Rydberg blockade on a cube, at detuning Δ = 6

Among 8 atoms, the blockaded pairs are 1–2, 1–4, 1–6, 2–3, 2–7, 3–4, 3–8, 4–5, 5–6, 5–8, 6–7, 7–8. No such pair may be doubly excited. In units of half the Rabi frequency, H = −Σ σˣᵢ − Δk on the allowed configurations, where k counts excited atoms and Δ = 6. Bound the lowest energy E₀.

Bounds, including those on Hψ/ψ, ⟨k⟩ and the cliques' levels, are rounded outwards (lower ones down, upper ones up). Widths come from the printed bounds.

Keeping the blockade only inside the cliques {1,2}, {3,8}, {4,5}, {6,7} enlarges the space, which can only lower the energy. Each clique is then a superatom whose drive grows as √size, with lowest level −(6 + √(36 + 4×2))/2 > −6.317, so E₀ ≥ −4×6.317 = −25.268.

Off-diagonal elements are ≤ 0, so E₀ ≥ min Hψ/ψ for any ψ > 0 (Barta). The N(k) configurations with k excitations leave at most F(k) atoms free to be excited. Take ψ = 3.1ᵏ. Then Hψ/ψ (last column) is lowest for an excited set that leaves the most free:
k | N | such a set | its free atoms | F | −k/3.1 − 6k − 3.1F ≥
0 | 1 | {} | {1…8} | 8 | −24.8
1 | 8 | {1} | {3,5,7,8} | 4 | −18.73
2 | 16 | {1,3} | {5,7} | 2 | −18.85
3 | 8 | {1,3,5} | {7} | 1 | −22.07
4 | 2 | {1,3,5,7} | {} | 0 | −25.3
So this ψ gives E₀ ≥ −25.30. From above, ψ = 6.4ᵏ weights the rows by N×40.96ᵏ, mostly k = 3 (8.9%) and k = 4 (90.7%). The unrounded weights give ⟨k⟩ ≥ 3.902, so E₀ ≤ −(6 + 2/6.4)⟨k⟩ ≤ −24.63.

Now let ψ be any function of k. Barta gives E₀ ≥ −24.65 if every ratio r(k) = ψ(k+1)/ψ(k) has F(k)r(k) ≤ 24.65 − 6k − k/r(k−1). Rounding each down:
  r(0) = 24.65/8 → 3.081
  r(1) = (24.65 − 6 − 1/3.081)/4 → 4.581
  r(2) = (24.65 − 12 − 2/4.581)/2 → 6.106
  r(3) = (24.65 − 18 − 3/6.106)/1 → 6.158
and finally 24.65 − 24 − 4/6.158 ≈ 0.00044 ≥ 0. This is a tridiagonal eigenproblem with squared off-diagonals (k+1)F(k) = 8, 8, 6, 4. Rayleigh's upper bound replaces F(k) by its mean (k+1)N(k+1)/N(k), giving 8, 2²×16/8 ≈ 8.00, 3²×8/16 ≈ 4.50, 4²×2/8 ≈ 4.00.

Barta's and Rayleigh's bounds, each optimized separately, with parameters counted after symmetry and widths relative to the 0.649132 that driving provably gains below −24:
  ψ(k), from the two tridiagonal eigenvalues (4 parameters): [−24.6496, −24.6380], 1.8%
  × a factor per free atom (5 parameters): [−24.649205, −24.649132], 0.011%
  eigenvector (all 35 configurations): [−24.649133, −24.649132]

Eigenvectors also give E₀ ≥ −23.6759 at Δ = 5.75 and −25.6245 at 6.25. By concavity in Δ, the ground state's ⟨k⟩ lies between 4(24.649132 − 23.6759) = 3.892928 and 4(25.6245 − 24.649132) = 3.901472. So a measurement finds one of the 2 maximum independent sets with probability ≥ ⟨k⟩ − 3 ≥ 0.892928 (numerically 0.90).